Order of two Bloch levels at k = (1/2, 1/2, 0) in a body-centred tetragonal lattice with space group I4₁/acd

A particle in the infinite continuum has H = −∇² + V, with

V = 3 C₁
C₁ = sin 2x cos y sin z + sin x sin 2y cos z

The coordinates are the phases bᵢ·r of the conventional cell's reciprocal basis, so ∇² = ∂x² + ∂y² + 1.5∂z², with energies in units of ħ²b₁²/2m. Reciprocal vectors G = (h, j, l) have integer entries with h + j + l even, and |G|² = h² + j² + 1.5l².

At Bloch vector k = (1/2, 1/2, 0), sector A is even under (x, y, z) → (−x, −y, −z), and odd under (y + 3π/2, x + π/2, −z + π/2). Sector B is even under (−y + π/2, −x + π/2, −z + π/2), and odd under (−x, −y + π, z). Bound their lowest levels, E_A and E_B, and Δ = E_B − E_A.

Bounds are rounded outwards (lower ones down, upper ones up), and each term in a sum's upper bound is rounded up. Percentages and bounds on Δ come from the printed numbers.

Term by term V ≥ −(3×2) = −6, and subdividing the cell proves V ≥ v = −3.27.

Sector A has symmetrized waves of kinetic energy 0.5, 2, 2.5, …, of which eight are needed.

function | kinetic energy t | mean square
f₁ = cos(x/2 + y/2) | 0.5 | 1/2
f₂ = cos(3x/2 + y/2 + z) + cos(x/2 + 3y/2 − z) | 4 | 1
f₃ = cos(3x/2 + y/2 − z) − cos(x/2 + 3y/2 + z) | 4 | 1
f₄ = cos(3x/2 − 3y/2 − z) | 6 | 1/2
f₅ = cos(5x/2 − y/2 + z) − cos(x/2 − 5y/2 + z) | 8 | 1
f₆ = cos(5x/2 − y/2 − z) + cos(x/2 − 5y/2 − z) | 8 | 1
f₇ = cos(5x/2 + 3y/2 + z) + cos(3x/2 + 5y/2 − z) | 10 | 1
f₈ = cos(5x/2 + 3y/2 − z) − cos(3x/2 + 5y/2 + z) | 10 | 1

C₁f₁ = −(1/8) f₂ + (1/8) f₃ + (1/4) f₄ − (1/8) f₅ + (1/8) f₆ − (1/8) f₇ + (1/8) f₈
Vf₁ = −0.375 f₂ + 0.375 f₃ + 0.75 f₄ − 0.375 f₅ + 0.375 f₆ − 0.375 f₇ + 0.375 f₈

So f₁ has energy θ = 0.5, and squared couplings (after normalization) w₂ = 0.375²×2 = 0.28125, w₃ = 0.375²×2 = 0.28125, w₄ = 0.75² = 0.5625, w₅ = 0.375²×2 = 0.28125, w₆ = 0.375²×2 = 0.28125, w₇ = 0.375²×2 = 0.28125 and w₈ = 0.375²×2 = 0.28125. W = V − v is nonnegative with mean 3.27 in f₁, so Cauchy–Schwarz gives W ≥ |Wf₁⟩⟨Wf₁|/⟨f₁, Wf₁⟩ (Aronszajn). This rank-one term lifts the lowest level of −∇² + v from −2.77 to at least E, for any E between that and the next level, −1.27, at which Σ w/(t + v − E) ≤ 3.27²/(E + 2.77) − 3.27. At E = −1.28 the left side is 0.5625/2.01 + 0.5625/4.01 + 0.5625/6.01 + 0.5625/8.01 ≤ 0.280 + 0.141 + 0.094 + 0.071 = 0.586 and the right is at least 3.906, so E_A ≥ −1.28. V averages 0 in f₄, so f₁ + u f₄ has energy (0.5 + 1.5 u + 6 u²)/(1 + u²), and u = −0.13 gives E_A ≤ 0.40.

Sector B starts at t = 2, 2.5, 4, …, of which eight are needed.

function | t | mean square
g₁ = sin(x/2 − y/2 + z) + cos(x/2 − y/2 − z) | 2 | 1
g₂ = cos(3x/2 − y/2) + sin(3x/2 − y/2) + cos(x/2 − 3y/2) − sin(x/2 − 3y/2) | 2.5 | 2
g₃ = cos(5x/2 + y/2) − sin(5x/2 + y/2) + cos(x/2 + 5y/2) − sin(x/2 + 5y/2) | 6.5 | 2
g₄ = cos(5x/2 − 3y/2) − sin(5x/2 − 3y/2) − cos(3x/2 − 5y/2) − sin(3x/2 − 5y/2) | 8.5 | 2
g₅ = cos(3x/2 − y/2 + 2z) + sin(3x/2 − y/2 − 2z) − cos(x/2 − 3y/2 + 2z) + sin(x/2 − 3y/2 − 2z) | 8.5 | 2
g₆ = cos(3x/2 + 3y/2) cos 2z + sin(3x/2 + 3y/2) cos 2z | 10.5 | 1/2
g₇ = sin(5x/2 + y/2 + 2z) − cos(5x/2 + y/2 − 2z) + cos(x/2 + 5y/2 + 2z) − sin(x/2 + 5y/2 − 2z) | 12.5 | 2
g₈ = sin(5x/2 − 3y/2 + 2z) − cos(5x/2 − 3y/2 − 2z) − sin(3x/2 − 5y/2 + 2z) − cos(3x/2 − 5y/2 − 2z) | 14.5 | 2

C₁g₁ = (1/8) g₂ − (1/8) g₃ − (1/8) g₄ − (1/8) g₅ − (1/4) g₆ − (1/8) g₇ − (1/8) g₈
Vg₁ = 0.375 g₂ − 0.375 g₃ − 0.375 g₄ − 0.375 g₅ − 0.75 g₆ − 0.375 g₇ − 0.375 g₈

Here θ = 2, and w₂ = 0.375²×2 = 0.28125, w₃ = 0.375²×2 = 0.28125, w₄ = 0.375²×2 = 0.28125, w₅ = 0.375²×2 = 0.28125, w₆ = 0.75²/2 = 0.28125, w₇ = 0.375²×2 = 0.28125 and w₈ = 0.375²×2 = 0.28125. Now W has mean 3.27, and E = −0.79 lies between −1.27 and −0.77. The sum is 0.28125/0.02 + 0.28125/4.02 + 0.5625/6.02 + 0.28125/8.02 + 0.28125/10.02 + 0.28125/12.02 ≤ 14.063 + 0.070 + 0.094 + 0.036 + 0.029 + 0.024 = 14.316, against 3.27²/0.48 − 3.27 ≥ 19.006, so E_B ≥ −0.79. V averages 0 in g₂, so g₁ + u g₂ has energy (2 + 1.5 u + 5 u²)/(1 + 2 u²), and u = −0.45 gives E_B ≤ 1.67.

So far −1.19 ≤ Δ ≤ 2.95, which leaves the order open. Now let P project on a sector's n functions of least kinetic energy, listed above or not. Ritz's upper bound ignores the rest. Schur's lower bound keeps the couplings to them, but lowers V to −3.27 among them. Aronszajn's lowers W = V + 3.27 ≥ 0 to WP(PWP)⁻¹PW, and also bounds the second level, which Temple's inequality needs.

sector | n | Ritz (upper) | Schur | Aronszajn | Temple | (upper − best lower)/splitting | time
A | 1 | 0.50 | −1.28 | −1.28 | no bound | 142% | 4 ms
A | 3 | 0.50 | −0.44 | −0.25 | −20.07 | 60% | 4 ms
A | 7 | 0.25 | 0.02 | 0.04 | −1.09 | 17% | 4 ms
A | 16 | 0.116 | 0.101 | 0.102 | −0.023 | 1.1% | 5 ms
A | 37 | 0.1069 | 0.1046 | 0.1047 | 0.0703 | 0.18% | 8 ms
A | 85 | 0.104953 | 0.104934 | 0.104934 | 0.104402 | 0.0015% | 20 ms
B | 1 | 2.00 | −0.88 | −0.79 | no bound | 223% | 3 ms
B | 4 | 1.59 | 1.17 | 1.24 | −0.89 | 28% | 4 ms
B | 9 | 1.53 | 1.26 | 1.29 | −0.20 | 19% | 4 ms
B | 22 | 1.383 | 1.350 | 1.351 | 1.038 | 2.6% | 6 ms
B | 51 | 1.35863 | 1.35784 | 1.35787 | 1.34118 | 0.061% | 11 ms
B | 117 | 1.3579402 | 1.3579369 | 1.3579369 | 1.3578080 | 0.00026% | 33 ms

Hence 1.2529839 ≤ Δ ≤ 1.2530062, and A is lower. Among all the levels at this k (uncertified), E_A is shared by bands 1 and 2 and E_B is shared by bands 5 and 6.

First-order perturbation theory gives Δ = 1.5. Second order gives 0.5 − 0.5625/3.5 − 0.5625/5.5 − 0.5625/7.5 − 0.5625/9.5 ≈ 0.1028 for A, which is provably too low, by about 0.17% of |Δ|. For B it gives 2 − 0.28125/0.5 − 0.28125/4.5 − 0.5625/6.5 − 0.28125/8.5 − 0.28125/10.5 − 0.28125/12.5 ≈ 1.2061, which is provably too low, by about 12% of |Δ|.

Against E_A ≈ 0.1049, at n = 7 the Ritz value, 0.2466, is 0.1417 too high and the Schur bound, 0.0294, is 0.0755 too low. The omitted part of the state has mean kinetic energy 9.0 and mean potential −0.4 (uncertified), where the bound assumes −3.27. Giving every omitted function the least of their kinetic energies, 6.5, makes the Schur bound −0.1278, which multiplies its error by 3.1. Using the floor −6 instead makes the Schur bound −0.1841, which multiplies its error by 3.8.